4-state Potts model on the pyrochlore lattice, with J₁, J₂, J₃, J₃′ and J₄

The infinite pyrochlore lattice has sites (0,0,0), (1,1,0), (1,0,1), (0,1,1), repeated with periods (2,2,0), (2,0,2) and (0,2,2), with metric R² = x² + y² + z². Each site has one of 4 colours s, and H = Σ J δ(sᵢ, sⱼ), counting each pair once, with couplings labelled by symmetry class.

class | R² | example | pairs per site
1 | 2 | (0,0,0) to (1,1,0) | 3
2 | 6 | (0,0,0) to (2,−1,1) | 6
3 | 8 | (0,0,0) to (−2,2,0), no site at its midpoint | 3
3′ | 8 | (0,0,0) to (2,2,0), a site at its midpoint | 3
4 | 10 | (0,0,0) to (−3,1,0) | 6

Bound the ground-state energy per site, E₀, for (J₁, J₂, J₃, J₃′, J₄) = (3, 3, −3, −1, −3), (−5, 1, 1, 2, −2) and (8, 4, 1, 2, 1).

With spatial averages P = ⟨δ(sᵢ, sⱼ)⟩, the energy per site is E = 3J₁P₁ + 6J₂P₂ + 3J₃P₃ + 3J₃′P₃′ + 6J₄P₄. An inequality that holds in every state of a small cluster can be averaged over all the cluster's symmetry images. That makes it a linear constraint on these moments in any configuration, periodic or not. Below, a, b, c, … are the values on a cluster's sites, in order, and brackets give the classes of their pairs. Each step adds a constraint that the last optimum violates, and minimizes E again. The steps were picked from a wider search, with the final certificate known.

For (3, 3, −3, −1, −3), E = 9P₁ + 18P₂ − 9P₃ − 3P₃′ − 18P₄. Term by term, E ≥ −30 at the moments (P₁, P₂, P₃, P₃′, P₄) = (0, 0, 1, 1, 1).
On the triangle a (4,0,0), b (2,2,0), c (1,0,1) [bc in class 2; ab in 3; ac in 4], weights −1, 1, 1 give ⟨Σ N²⟩ = 3 + 2P₂ − 2P₃ − 2P₄ ≥ 1, or L₁ = 1 + P₂ − P₃ − P₄ ≥ 0. Here N is the total weight of the sites of one colour, and 4 integers with a given sum have the least Σ N² when as equal as possible. It was −1 at the last optimum; now linear programming gives E ≥ −21 at (0, 0, 0, 1, 1).
On the triangle a (0,0,0), b (−3,1,0), c (0,1,1) [ac in 1; ab, bc in 4], weights 1, −1, 1 give ⟨Σ N²⟩ = 3 + 2P₁ − 4P₄ ≥ 1, or L₂ = 1 + P₁ − 2P₄ ≥ 0. It was −1; now E ≥ −33/2 at (0, 0, 1/2, 1, 1/2).
On (3,0,−1), (0,0,0), (2,2,0) [ac in 2; bc in 3′; ab in 4], weights 1, −1, 1 give ⟨Σ N²⟩ = 3 + 2P₂ − 2P₃′ − 2P₄ ≥ 1, or L₃ = 1 + P₂ − P₃′ − P₄ ≥ 0. It was −1/2; now E ≥ −15 at (0, 0, 1/2, 1/2, 1/2).
On the tetrahedron a (4,0,0), b (1,1,0), c (2,2,0), d (1,0,1) [bc, bd in 1; cd in 2; ac in 3; ab, ad in 4], weights −1, 1, 1, 1 give ⟨Σ N²⟩ = 4 + 4P₁ + 2P₂ − 2P₃ − 4P₄ ≥ 1+1, or L₄ = 1 + 2P₁ + P₂ − P₃ − 2P₄ ≥ 0. It was −1/2; now E ≥ −13 at (1/3, 0, 1/3, 1/3, 2/3).
The certificate is E + 13 = 5L₁ + L₂ + 3L₃ + 4L₄ + 6P₂, in which no term is negative. From above, a search of periodic cells suggests colour 1 where z ≡ 0 mod 3; colour 2 for 1; otherwise colour 3 (12-site cell). Per cell 12 of 36, 0 of 72, 12 of 36, 12 of 36 and 48 of 72 pairs are alike, which matches the optimum, so E₀ = −13.
Relative to the ordering energy (a uniformly random configuration’s energy minus this one’s), −3/4 + 13 = 49/4, the gap went 139%, 65%, 29%, 16%, 0, and dropping one constraint reopens it to 41% (L₁), 4.1% (L₂), 16% (L₃) or 16% (L₄). For general couplings the multipliers are J₃′ − 2J₁ − 2J₃ − 2J₄ on L₁, 2J₃ + 2J₃′ − J₁ − 4J₄ on L₂, −3J₃′ on L₃, 2J₁ − J₃ − J₃′ + 2J₄ on L₄ and 6J₂ + 3J₃ + 3J₃′ on P₂. Varying J₃ alone, the proof holds for −7/2 ≤ J₃ ≤ −1/2. Below −7/2 the structure is beaten by colour 1 at (0,0,0); colour 2 at (1,1,0); colour 3 at (1,0,1); otherwise colour 4, with periods (2,2,0), (2,0,2), (0,2,2) (4-site cell), with moments (0, 0, 1, 1, 0).

For (−5, 1, 1, 2, −2), E = −15P₁ + 6P₂ + 3P₃ + 6P₃′ − 12P₄. With L₁ to L₄, E ≥ −27 at (1, 0, 0, 0, 1).
On (−1,−1,0), (0,0,0), (1,0,1) [ab, bc in 1; ac in 2], weights 1, −1, 1 give ⟨Σ N²⟩ = 3 − 4P₁ + 2P₂ ≥ 1, or L₅ = 1 − 2P₁ + P₂ ≥ 0. It was −1; now E ≥ −21 at (1, 1, 0, 0, 1).
On (3,−1,0), (0,0,0), (2,2,0) [bc in 3′; ab, ac in 4], weights −1, 1, 1 give ⟨Σ N²⟩ = 3 + 2P₃′ − 4P₄ ≥ 1, or L₆ = 1 + P₃′ − 2P₄ ≥ 0. It was −1; now E ≥ −15 at (1, 1, 0, 0, 1/2).
On (3,−1,0), (0,0,0), (1,1,0) [bc in 1; ac in 3; ab in 4], weights 1, −1, 1 give ⟨Σ N²⟩ = 3 − 2P₁ + 2P₃ − 2P₄ ≥ 1, or L₇ = 1 − P₁ + P₃ − P₄ ≥ 0. It was −1/2; now E ≥ −27/2 at (1, 1, 1/2, 0, 1/2).
The certificate is E + 27/2 = 6L₅ + (9/2)L₆ + 3L₇ + (3/2)P₃′. Take colour 1 at (0,0,0), (1,1,0), (1,0,1), (0,1,1); colour 2 at (2,0,2), (3,1,2), (3,0,3), (2,1,3); colour 3 at (0,2,2), (1,3,2), (1,2,3), (0,3,3); otherwise colour 4, with periods (4,0,0), (0,4,0), (0,0,4) (16-site cell). Per cell 24 of 48, 0 of 96, 0 of 48, 0 of 48 and 48 of 96 pairs are alike, and the moments are (1/2, 0, 0, 0, 1/2), so E₀ = −27/2.
Relative to the ordering energy, −3 + 27/2 = 21/2, the gap went 129%, 71%, 14%, 0, and dropping one constraint reopens it to 57% (L₅), 43% (L₆) or 14% (L₇). The simpler choice of colour 1 everywhere has moments (1, 1, 1, 1, 1), so the certificate's nonzero term is P₃′ = 1, and it lies (3/2)·1 = 3/2 above the lower bound.

For (8, 4, 1, 2, 1), E = 24P₁ + 24P₂ + 3P₃ + 6P₃′ + 6P₄. With L₁ to L₇, E ≥ 0 at (0, 0, 0, 0, 0).
On a (0,0,0), b (1,1,0), c (2,2,0), d (1,0,1), e (0,1,1) [ab, ad, ae, bc, bd, be, de in 1; cd, ce in 2; ac in 3′], unit weights give ⟨Σ N²⟩ = 5 + 14P₁ + 4P₂ + 2P₃′ ≥ 4+1+1+1, or L₈ = −1 + 7P₁ + 2P₂ + P₃′ ≥ 0. It was −1; now E ≥ 24/7 at (1/7, 0, 0, 0, 0).
On a (2,1,−1), b (3,−1,0), c (0,0,0), d (2,2,0), e (1,0,1) [ad, ce in 1; ab, ac, ae, be, de in 2; cd in 3′; bc, bd in 4], unit weights give ⟨Σ N²⟩ = 5 + 4P₁ + 10P₂ + 2P₃′ + 4P₄ ≥ 4+1+1+1, or L₉ = −1 + 2P₁ + 5P₂ + P₃′ + 2P₄ ≥ 0. It was −5/7; now E ≥ 39/7 at (1/7, 0, 0, 0, 5/14).
On a (1,1,0), b (2,2,0), c (1,0,1), d (0,1,1), e (2,0,2) [ab, ac, ad, cd, ce in 1; ae, bc, bd, de in 2; be in 3], unit weights give ⟨Σ N²⟩ = 5 + 10P₁ + 8P₂ + 2P₃ ≥ 4+1+1+1, or L₁₀ = −1 + 5P₁ + 4P₂ + P₃ ≥ 0. It was −2/7; now E ≥ 6 at (1/9, 1/9, 0, 0, 1/9).
On a (0,0,0), b (1,1,0), c (2,2,0), d (2,0,2), e (0,2,2) [ab, bc in 1; bd, be in 2; cd, ce, de in 3; ac, ad, ae in 3′], unit weights give ⟨Σ N²⟩ = 5 + 4P₁ + 4P₂ + 6P₃ + 6P₃′ ≥ 4+1+1+1, or L₁₁ = −1 + 2P₁ + 2P₂ + 3P₃ + 3P₃′ ≥ 0. It was −5/9; now E ≥ 1143/182 at (15/182, 25/182, 1/26, 27/182, 0).
On a (2,0,−2), b (1,−2,−1), c (3,−1,0), d (0,0,0), e (1,1,0) [de in 1; ab, ac, ae, bc, bd in 2; ad, ce in 3; be, cd in 4], unit weights give ⟨Σ N²⟩ = 5 + 2P₁ + 10P₂ + 4P₃ + 4P₄ ≥ 4+1+1+1, or L₁₂ = −1 + P₁ + 5P₂ + 2P₃ + 2P₄ ≥ 0. It was −2/13; now E ≥ 63/10 at (1/10, 1/10, 1/10, 1/10, 1/10).
On the octahedron a (2,1,−1), b (1,2,−1), c (0,0,0), d (2,2,0), e (1,0,1), f (0,1,1) [ab, ad, bd, ce, cf, ef in 1; ac, ae, bc, bf, de, df in 2; af, be, cd in 3′], unit weights give ⟨Σ N²⟩ = 6 + 12P₁ + 12P₂ + 6P₃′ ≥ 4+4+1+1, or L₁₃ = −2 + 6P₁ + 6P₂ + 3P₃′ ≥ 0. It was −1/2; now E ≥ 61/9 at (2/27, 1/9, 5/27, 8/27, 0).
On a (2,1,−1), b (1,2,−1), c (0,0,0), d (1,1,0), e (2,2,0), f (1,0,1), g (0,1,1) [ab, ad, ae, bd, be, cd, cf, cg, de, df, dg, fg in 1; ac, af, bc, bg, ef, eg in 2; ag, bf, ce in 3′], unit weights give ⟨Σ N²⟩ = 7 + 24P₁ + 12P₂ + 6P₃′ ≥ 4+4+4+1, or L₁₄ = −1 + 4P₁ + 2P₂ + P₃′ ≥ 0. It was −5/27; now E ≥ 84/11 at (1/11, 2/33, 10/33, 17/33, 0).
On a (1,1,0), b (2,2,0), c (1,0,1), d (0,1,1), e (2,3,1), f (2,0,2), g (3,1,2), k (0,2,2), l (1,2,3) [ab, ac, ad, be, cd, cf, dk, fg, kl in 1; ae, af, ak, bc, bd, bg, cg, ck, df, dl, eg, ek, el, fl, gl in 2; ag, bf, bk, cl, de, fk in 3; al, bl, ce, dg, ef, gk in 4], unit weights give ⟨Σ N²⟩ = 9 + 18P₁ + 30P₂ + 12P₃ + 12P₄ ≥ 9+4+4+4, or L₁₅ = −2 + 3P₁ + 5P₂ + 2P₃ + 2P₄ ≥ 0. It was −9/11; now E ≥ 35/4 at (1/6, 0, 7/12, 1/3, 1/6).
The certificate is E − 35/4 = (3/2)L₉ + (1/4)L₁₃ + (15/4)L₁₄ + (3/2)L₁₅. Take colour 1 at (0,0,0); colour 2 at (1,1,0); colour 3 at (1,0,1); otherwise colour 4, with periods (2,2,0), (2,0,2), (0,2,2) (4-site cell). Per cell 0 of 12, 0 of 24, 12 of 12, 12 of 12 and 0 of 24 pairs are alike, and the moments are (0, 0, 1, 1, 0), so 35/4 ≤ E₀ ≤ 9. The gap, (1/4)·1 = 1/4, comes from L₁₃ = 1. The search did not close it.
Relative to the ordering energy, 63/4 − 9 = 27/4, the gap went 133%, 83%, 51%, 44%, 40%, 40%, 33%, 20%, 3.7%, and dropping one constraint widens it to 11% (L₉), 5.6% (L₁₃), 15% (L₁₄) or 20% (L₁₅).

The searches whose results were kept took 0.5 s.